How much charge puts NH⁷⁺'s 1sσ level at −32?

An electron in ℝ³ has H = −½Δ − λ(7/r_A + 1/r_B) in atomic units, with A and B fixed 0.5 apart. 1sσ is the lowest level with axial angular momentum 0. We enclose the coupling λ at which its energy is −32.

Bounds are rounded outwards (lower ones down, upper ones up), and the denominator ⟨P·WP⟩ is rounded down. Gaps come from the printed bounds.

Put ξ = (r_A+r_B)/0.5, η = (r_B−r_A)/0.5 and ψ = e^(−2ξ)P(ξ,η). Times 2r_Ar_B, the equation becomes LP = λWP, with W = 4ξ + 3η ≥ 1 and
LP = −(ξ²−1)(P_ξξ − 4P_ξ) − 2ξ(P_ξ − 2P) − (1−η²)(P_ηη − 4P) + 2ηP_η.
L is symmetric for the weight e^(−4ξ), under which ξ and η are independent, with ⟨ξ⟩ = 5/4, ⟨ξ²⟩ = 13/8, ⟨η²⟩ = 1/3, ⟨η⁴⟩ = 1/5, ⟨η⁶⟩ = 1/7, ⟨η⁸⟩ = 1/9, ⟨η¹⁰⟩ = 1/11 and ⟨η¹²⟩ = 1/13.

λ is the lowest eigenvalue of this problem, and Temple's bound needs a floor ρ under the second. The values of 1/λ are the eigenvalues of the attraction relative to −½Δ + 32. For one charge Z they are (1/8)Z times 1 (once), 1/2, 1/3, …, from hydrogen's levels at m = 0. By Weyl's inequality, the sum's second is at most A's second plus B's first. So 1/λ₂ ≤ (7/8)(1/2) + (1/8)(1), and ρ = 16/9 will do. Adding the two top ones already gives λ ≥ 1.

L acts as
L(1) = 4 + 4ξ − 4η²,
L(η) = 6η + 4ξη − 4η³,
L(η²) = −2 + 10η² + 4ξη² − 4η⁴,
L(η³) = −6η + 16η³ + 4ξη³ − 4η⁵,
L(η⁴) = −12η² + 24η⁴ + 4ξη⁴ − 4η⁶,
so P = 4 + 7η + 7η² + 5η³ + 2η⁴ has LP = 2 + 16ξ + 12η + 28ξη + 30η² + 28ξη² + 52η³ + 20ξη³ + 20η⁴ + 8ξη⁴ − 20η⁵ − 8η⁶ and WP = 16ξ + 12η + 28ξη + 21η² + 28ξη² + 21η³ + 20ξη³ + 15η⁴ + 8ξη⁴ + 6η⁵.
Then ⟨P·LP⟩/⟨P·WP⟩ ≈ 681.1455/617.5460, the mean, is between 1.10298 and 1.10299, so λ ≤ 1.10299. The residual f = LP − 1.1WP is
2 − 1.6ξ − 1.2η − 2.8ξη + 6.9η² − 2.8ξη² + 28.9η³ − 2ξη³ + 3.5η⁴ − 0.8ξη⁴ − 26.6η⁵ − 8η⁶.
Averaged over η, f² is about 25.313 − 35.882ξ + 13.763ξ², and its exact coefficients give ⟨f²⟩ ≤ 2.83. The variance is at most ⟨f²/W⟩/⟨P·WP⟩, and W ≥ 1 puts that under 2.83/(1×617.5460) ≤ 0.00459. Temple's bound, mean − variance/(ρ − mean), is λ ≥ 1.10298 − 0.00459/(16/9 − 1.10299) ≥ 1.0961.

Goerisch's device recovers what W ≥ 1 wastes: for any polynomial w, ⟨f²/W⟩ ≤ 2⟨fw⟩ − ⟨Ww²⟩ + ⟨(f−Ww)²⟩/1. From 2.83 at w = 0, the best w of degrees (0,1) in ξ and η gives 2.71 (λ ≥ 1.09647), (1,2) gives 1.92 (λ ≥ 1.09837), (1,4) gives 0.977 (λ ≥ 1.10063), (2,6) gives 0.488 (λ ≥ 1.10180) and (4,8) gives 0.482 (λ ≥ 1.10182).

At w = 0, dropping any term but the 4 from 4 + 7η + 7η² + 5η³ + 2η⁴ leaves only λ ≤ 1.26 without 7η, [0.03, 1.19] without 7η², [0.68, 1.14] without 5η³ and [1.037, 1.107] without 2η⁴.

Lehmann's method maximizes Temple's bound over all P of given degrees in ξ and η, still with ρ = 16/9. The small w has the same degrees as P, and the large w, which the gap refers to, one more in ξ and two more in η. Each row raises whichever degree turns out to help more.
degrees | λ ≥ (small w) | λ ≥ (large w) | λ ≤ | gap/λ | time
(0,0) | none | none | 1.534 | – | 1 ms
(0,1) | 0.486 | 0.984 | 1.201 | 20% | 2 ms
(0,2) | 1.019 | 1.077 | 1.118 | 3.7% | 3 ms
(0,3) | 1.0865 | 1.0974 | 1.1041 | 0.61% | 4 ms
(0,4) | 1.09908 | 1.10187 | 1.10282 | 0.086% | 5 ms
(0,5) | 1.10054 | 1.10237 | 1.10276 | 0.035% | 7 ms
(1,5) | 1.102458 | 1.102559 | 1.102603 | 0.0040% | 20 ms
(1,6) | 1.102530 | 1.102586 | 1.102600 | 0.0013% | 30 ms
(2,6) | 1.1025910 | 1.1025957 | 1.1025977 | 0.00018% | 70 ms

By scaling, charges 7 and 1 at the distance 0.5λ have the energy (−32)/λ². By the virial theorem, distance times energy falls as they part, so NH⁷⁺ at 0.5 has 1sσ above (−32)/1.102595 ≥ −29.03.